The transverse-field Ising model on a chain of three edge-sharing tetrahedra, at Γ = 2

With Pauli matrices on 8 sites, H = C − Γ Σ Xᵢ and C = Σ J ZᵢZⱼ over 16 bonds:
J = −1 on 1–2, 1–3, 1–4, 2–3, 2–4, 3–4, 3–5, 3–6, 4–5, 4–6, 5–6, 5–7, 5–8, 6–7, 6–8, 7–8
Bound the lowest energy E₀.

Bounds are rounded outwards (lower ones down, upper ones up), and the values g(b) are rounded down before they are summed. Errors come from the printed bounds.

C is least, −16, in 2 configurations, such as all up. So −16 − 8×2 = −32 ≤ E₀ ≤ −16. Give each site half of its bonds' energy, of size at most ½Σ|J|. Xᵢ anticommutes with that, so E₀ ≥ −4×√(2² + 1.5²) − 4×√(2² + 2.5²) ≥ −22.807.

No off-diagonal element is positive, so E₀ ≥ min Hψ/ψ over configurations, for any ψ > 0 (Barta). Take ψ = r^(C/2) with r = 0.756. If flipping site i raises C by 2bᵢ, then Hψ/ψ = Σ g(bᵢ) with g(b) = −b/2 − 2×0.756ᵇ, which is at least −2.994 at b = 5, −2.365 at 3, −2.012 at 1, −2.146 at −1, −3.129 at −3, −5.599 at −5. The worst configuration at each value of C:
C | configurations | down spins of the worst | Hψ/ψ
−16 | 2 | {} | 4g(5) + 4g(3) ≥ −21.436
−10 | 8 | {1} | 2g(5) + 4g(3) + g(1) + g(−3) ≥ −20.589
−8 | 6 | {1,2} | 2g(5) + 2g(3) + 2g(1) + 2g(−1) ≥ −19.034
−6 | 16 | {3} | 5g(3) + 2g(1) + g(−5) ≥ −21.448
−4 | 24 | {1,7} | 4g(3) + 2g(1) + 2g(−3) ≥ −19.742
−2 | 16 | {1,3,4} | 2g(3) + 3g(1) + 2g(−1) + g(−3) ≥ −18.187
0 | 54 | {1,5} | g(3) + 5g(1) + g(−3) + g(−5) ≥ −21.153
2 | 80 | {1,2,5} | g(3) + 2g(1) + 4g(−1) + g(−5) ≥ −20.572
4 | 40 | {1,3,4,7} | 2g(1) + 4g(−1) + 2g(−3) ≥ −18.866
6 | 8 | {1,5,6} | g(1) + 4g(−1) + 3g(−3) ≥ −19.983
8 | 2 | {1,2,5,6} | 4g(−1) + 4g(−3) ≥ −21.1
So Barta's bound is E₀ ≥ −21.448.

The eigenvector certifies −20.40195 ≤ E₀ ≤ −20.40194. It has mean X ≈ 0.58, and weight ≈ 0.49 on the 2 minima of C. Optimized Barta and Rayleigh bounds, with sizes counted after symmetry, and errors from that upper end relative to the 4.40194 that it gains below −16:
  log ψ ∝ C (1 parameter): −21.438 (24%) and −20.135 (6.1%)
  a weight per bond (4 parameters): −21.143 (17%) and −20.160 (5.5%)
  + ZᵢZⱼ at distance 2 (5 parameters): −20.976 (13%) and −20.323 (1.8%)
  + all ZᵢZⱼ (6 parameters): −20.886 (11%) and −20.338 (1.5%)
  + any function of each bᵢ (10 parameters): −20.512 (2.5%) and −20.3937 (0.19%)
Minimizing ⟨H⟩ subject only to ⟨O†O⟩ ≥ 0 needs no enumeration. It gives −20.856 (10%; 20 moments) with O spanned by 1 and single Paulis, −20.856 (10%; 41 moments) with bond ZZ too and −20.430 (0.64%; 181 moments, 0.3 s) with all bond strings.

The two simple lower bounds at other fields, each retuned:
Γ | anticommutation ≥ | r | Barta ≥ | E₀ ≤
0.25 | −16.14 | 0.49 | −16.15 | −16.06
1 | −17.99 | 0.646 | −17.53 | −17.06
3 | −29.04 | 0.829 | −27.54 | −26.24
10 | −81.68 | 0.949 | −80.98 | −80.45